Ranking eight arrangements of LiHeH₂⁵⁺ at R = 1.25 bohr

Two electrons (three for doublets and quartets) move in the continuum around fixed charges Z = 3, 2, 1 and 1. In atomic units Ĥ is the sum of h = −∇²/2 − ΣZ/r for each electron and the Coulomb energies among the electrons and among the centres. With R = 1.25, the shapes are:
(a) H(1), Li, He and H(2) lie on a line in that order, with spacing R (C∞v)
(b) He, H(1), Li and H(2) lie on a line in that order, with spacing R (C∞v)
(c) He, Li, H(1) and H(2) lie on a line in that order, with spacing R (C∞v)
(d) Li, H(1), H(2) and He lie on a line in that order, with spacing R (C∞v)
(e) Li, H(1), He and H(2) lie on a line in that order, with spacing R (C∞v)
(f) Li, He, H(1) and H(2) lie on a line in that order, with spacing R (C∞v)
(g) H(1), Li, He and H(2) lie on a line in that order, with spacings R, 2R/3 and R (C∞v)
(h) He, H(1), Li and H(2) lie on a line in that order, with spacings R, 2R/3 and R (C∞v)
How are their lowest singlets, triplets, doublets and quartets ordered?

Bounds are rounded outwards (lower ones down, upper ones up). Widths come from the printed bounds.

Each shape's own Coulomb energy, and certified bounds on its lowest one-electron levels, are:

shape | centres' energy | lower bounds on the levels of h
(a) | 2/1.25 + 3/1.25 + 6/1.25 + 2/2.5 + 3/2.5 + 1/3.75 ≈ 11.067 | 1σ −7.359, 2σ −5.253, 3σ −3.455
(b) | 2/1.25 + 2·3/1.25 + 1/2.5 + 6/2.5 + 2/3.75 ≈ 9.733 | 1σ −6.915, 2σ −4.534, 3σ −3.603
(c) | 1/1.25 + 3/1.25 + 6/1.25 + 2/2.5 + 3/2.5 + 2/3.75 ≈ 10.533 | 1σ −7.336, 2σ −4.819, 3σ −3.772
(d) | 1/1.25 + 2/1.25 + 3/1.25 + 2/2.5 + 3/2.5 + 6/3.75 = 8.4 | 1σ −6.267, 2σ −4.223, 3σ −3.713
(e) | 2·2/1.25 + 3/1.25 + 1/2.5 + 6/2.5 + 3/3.75 = 9.2 | 1σ −6.409, 2σ −4.865, 3σ −3.643
(f) | 1/1.25 + 2/1.25 + 6/1.25 + 2/2.5 + 3/2.5 + 3/3.75 = 10 | 1σ −6.889, 2σ −5.179, 3σ −3.417
(g) | 6/0.8333 + 2/1.25 + 3/1.25 + 2/2.0833 + 3/2.0833 + 1/3.3333 ≈ 13.900 | 1σ −8.363, 2σ −5.425, 1π −3.763
(h) | 3/0.8333 + 2/1.25 + 3/1.25 + 1/2.0833 + 6/2.0833 + 2/3.3333 ≈ 11.560 | 1σ −7.491, 2σ −4.820, 3σ −3.743

The electrons' repulsion is positive, so filling those levels gives a lower bound, called bare. Bazley's bound restores part of the repulsion, by the Cauchy–Schwarz inequality 1/r₁₂ ≥ (Q r₁₂ Q)⁻¹ on a set Q of orbital pairs. Correlated Gaussians give the upper bound. If that lies below Bazley's bound ρ on the next level of the same symmetry (or a later one, if several are treated together), their residual, weighted by the inverse kinetic energy, gives a third lower bound (Temple and Lehmann). The lowest singlet has no node and so is totally symmetric, while for other spins the lower bounds are taken over every symmetry and Gaussians are tried in the likeliest. The leading configurations' weights are uncertified. Energies below include the centres' own, unrounded. Each enclosure's width is divided by the difference between the table's highest and lowest upper bounds, and braces group overlapping enclosures.

singlet | lowest found | bare | Bazley | best enclosure | width
(a) | ¹Σ⁺ (1σ)² 94% | −3.652 | −2.143 | [−2.0223637, −2.0222994] | 0.0048%
(b) | ¹Σ⁺ (1σ)² 96% | −4.097 | −2.528 | [−2.3867310, −2.3866764] | 0.0041%
(c) | ¹Σ⁺ (1σ)² 96% | −4.139 | −2.578 | [−2.4579449, −2.4579053] | 0.0030%
(d) | ¹Σ⁺ (1σ)² 95% | −4.134 | −2.605 | [−2.4502136, −2.4501688] | 0.0034%
(e) | ¹Σ⁺ (1σ)² 85% | −3.618 | −2.121 | [−1.981689, −1.981453] | 0.018%
(f) | ¹Σ⁺ (1σ)² 90% | −3.778 | −2.360 | [−2.2640096, −2.2639433] | 0.0050%
(g) | ¹Σ⁺ (1σ)² 97% | −2.826 | −1.240 | [−1.1286036, −1.1285716] | 0.0024%
(h) | ¹Σ⁺ (1σ)² 96% | −3.422 | −1.831 | [−1.6936842, −1.6936387] | 0.0034%

So (c) < (d) < (b) < (f) < (a) < (e) < (h) < (g), with (c) the lowest of these by at least 0.0076917. Of 28 comparisons with the upper bounds, the bare bounds settle 0, Bazley's 24 and the best 28. Without the centres' energy the order is (g) < (h) < (a) < (c) < (f) < (b) < (e) < (d).

triplet | lowest found | bare | Bazley | best enclosure | width
(a) | ³Σ⁺ 1σ 2σ 99% | −1.546 | −0.804 | [−0.7805028, −0.7804175] | 0.0030%
(b) | ³Σ⁺ 1σ 2σ 97% | −1.716 | −1.209 | [−1.198559, −1.198414] | 0.0052%
(c) | ³Σ⁺ 1σ 2σ 99% | −1.622 | −0.848 | [−0.832802, −0.832647] | 0.0055%
(d) | ³Σ⁺ 1σ 2σ 96% | −2.090 | −1.752 | [−1.746361, −1.746191] | 0.0061%
(e) | ³Σ⁺ 1σ 2σ 99% | −2.074 | −1.626 | [−1.6174247, −1.6173473] | 0.0028%
(f) | ³Σ⁺ 1σ 2σ 99% | −2.068 | −1.342 | [−1.3283216, −1.3282475] | 0.0026%
(g) | ³Σ⁺ 1σ 2σ 99% | 0.112 | 1.033 | [1.052134, 1.052276] | 0.0051%
(h) | ³Σ⁺ 1σ 2σ 97% | −0.751 | −0.136 | [−0.124178, −0.124023] | 0.0055%

So (d) < (e) < (f) < (b) < (c) < (a) < (h) < (g), with (d) the lowest of these by at least 0.1287663. Of 28 comparisons with the upper bounds, the bare bounds settle 17, Bazley's 28 and the best 28. Without the centres' energy the order is (g) < (a) < (h) < (c) < (f) < (b) < (e) < (d).

doublet | lowest found | bare | Bazley | best enclosure | width
(a) | ²Σ⁺ | −8.905 | −5.821 | [−5.6533, −5.6392] | 3.8%
(b) | ²Σ⁺ | −8.631 | −6.068 | [−5.92106, −5.91248] | 2.3%
(c) | ²Σ⁺ | −8.958 | −5.795 | [−5.6801, −5.6434] | 10%
(d) | ²Σ⁺ | −8.357 | −6.169 | [−6.01474, −6.00566] | 2.5%
(f) | ²Σ⁺ | −8.957 | −5.941 | [−5.7961, −5.7750] | 5.8%

No doublet was sought for (e), (g) or (h). For the others (d) < (b) < (f) < {(c), (a)}, with (d) the lowest of these by at least 0.08460. Of 10 comparisons with the upper bounds, the bare bounds settle 0, Bazley's 5 and the best 9. Without the centres' energy the order is (a) < (c) < (f) < (b) < (d).

quartet | lowest found | bare | Bazley | best enclosure | width
(a) | ⁴Σ⁺ | −5.001 | −3.082 | [−3.082, −3.0381] | 3.2%
(b) | ⁴Σ⁺ | −5.319 | −3.619 | [−3.619, −3.5818] | 2.7%
(c) | ⁴Σ⁺ | −5.394 | −3.537 | [−3.5276, −3.5116] | 1.2%
(d) | ⁴Σ⁺ | −5.803 | −4.425 | [−4.4089, −4.3954] | 0.99%
(f) | ⁴Σ⁺ | −5.485 | −3.748 | [−3.7364, −3.7157] | 1.5%

No quartet was sought for (e), (g) or (h). For the others (d) < (f) < (b) < (c) < (a), with (d) the lowest of these by at least 0.6590. Of 10 comparisons with the upper bounds, the bare bounds settle 0, Bazley's 10 and the best 10. Without the centres' energy the order is (a) < (c) < (f) < (b) < (d).